Casimir bounds for Cu₅Cr₂ as a 7-site fragment of the face-centred cubic lattice

Sites 1, 7 are Cr³⁺ (s = 3/2); sites 2…6 are Cu²⁺ (s = 1/2). H = Σ J Sᵢ·Sⱼ over 10 bonds (model values, cm⁻¹):
J = 10 on 1–5, 3–7, 4–7, 5–7, 6–7
J = −10 on 2–3, 3–4, 3–5, 3–6, 4–6
Bound E₀, the lowest of its 512 energies, by splitting H into solvable pieces.

Bounds are rounded outwards (lower ones down, upper ones up). Gaps, the slack and its shares come from the printed numbers.

If H is a sum of pieces, E₀ is at least the sum of their lowest eigenvalues. S(A) sums the spins on the sites A, so S(A)² = Σ s(s+1) + 2Σ Sᵢ·Sⱼ. Two such spins of sizes a and b, coupled to c (written a ⊗ b → c), have S(A)·S(B) = [c(c+1) − a(a+1) − b(b+1)]/2. Images are under (4 6).

Minimizing each bond, E₀ ≥ −5×10×(1/2)×(3/2 + 1) − 5×10×(1/2)×(1/2) = −75. That would need S₅·S(1,7) = −2×1.25 = −2.5, below its minimum −2.

A star is a site with some of its neighbours. A linear program shares the couplings among stars:
  10 S₇·S(3,4,6) ≥ −10×(3/2)×(3/2 + 1) = −37.5
  10 S₅·S(1,7) ≥ −10×(1/2)×(3 + 1) = −20
  −10 S₂·S₃ ≥ −10×(1/2)×(1/2) = −2.5
  −10 S₃·S₄ ≥ −10×(1/2)×(1/2) = −2.5; likewise S₃·S₆
  −10 S₃·S₅ ≥ −10×(1/2)×(1/2) = −2.5
  −10 S₄·S₆ ≥ −10×(1/2)×(1/2) = −2.5
So E₀ ≥ −37.5 − 20 − 2.5 − 2×2.5 − 2.5 − 2.5 = −70. Triangles and tetrahedra such as S(3,4,6,7)² gain nothing. Bicliques such as S(3,7)·S(4,5,6) gain nothing.

Any state's mean energy bounds E₀ from above. A collinear state with 2…6 down satisfies every bond and gives −5×7.5 − 5×2.5 = −50. In a coupled state Sᵢ acts as gᵢS(A) (projection theorem), with g = 1 at first. Joining A to B adds the energy K times the product S(A)·S(B), where K = Σ J gᵢgⱼ over the bonds between them:
  Align S(2…6) to 5/2: g = 1/5, inner bonds −5×10×0.25 = −12.5.
  S(2…6) with S₇, 5/2 ⊗ 3/2 → 1: product (2 − 8.75 − 3.75)/2 = −5.25, K = 4×10×(1/5) = 8, energy −42; g scales by (8.75 − 5.25)/2 = 7/4 and −3/4.
  S₁ with S(2…7), 3/2 ⊗ 1 → 1/2: product (0.75 − 3.75 − 2)/2 = −2.5, K = 10×(7/20) = 3.5, energy −8.75.
So E₀ ≤ −12.5 − 42 − 8.75 = −63.25, with S = 1/2.

method | certified E₀ | relative gap to −65.720
10 bonds | ≥ −75.000 | 14%
+ 49 stars | ≥ −70.000 | 6.5%
+ 6 triangles and tetrahedra | ≥ −70.000 | 6.5%
+ 6 bicliques | ≥ −70.000 | 6.5%
+ mixtures of S(A)², S(B)², S(A)·S(B) (<0.1 s) | ≥ −70.000 | 6.5%
SDP, ⟨O†O⟩ ≥ 0 for O linear in the spins (16 moments, <0.1 s) | ≥ −121.353 | 85%
SDP, O quadratic (104 moments, <0.1 s) | ≥ −65.852 | 0.20%
collinear | ≤ −50.000 | 24%
coupled | ≤ −63.250 | 3.8%
diagonalization (blocks ≤ 29, <0.1 s) | −65.721 to −65.720 | 0

Uncertified ⟨Sᵢ·Sⱼ⟩, averaged over images, in the ground state (coupled state in brackets): −1.06 (−0.88) on 1–5, 0.21 (0.25) on 2–3, 0.25 (0.25) on 3–4, 0.23 (0.25) on 3–5, −1.12 (−1.05) on 3–7, 0.25 (0.25) on 4–6, −1.17 (−1.05) on 4–7, −0.85 (−1.05) on 5–7. The last split's slack, −65.72 + 70 = 4.28, divides among its pieces by how far their means in that state (from unrounded correlations) exceed their minima:
piece | mean | minimum | share with images
10 S₇·S(3,4,6) | −34.74 | −37.5 | 64%
10 S₅·S(1,7) | −19.06 | −20 | 22%
−10 S₂·S₃ | −2.12 | −2.5 | 9%
−10 S₃·S₅ | −2.33 | −2.5 | 4%
−10 S₃·S₄ | −2.487 | −2.5 | 1%
−10 S₄·S₆ | −2.5 | −2.5 | 0%

Diagonalization finds S = 1/2 for the ground state. It puts other total spins, led by 3/2, above −64.153, so at least 1.567 cm⁻¹ higher.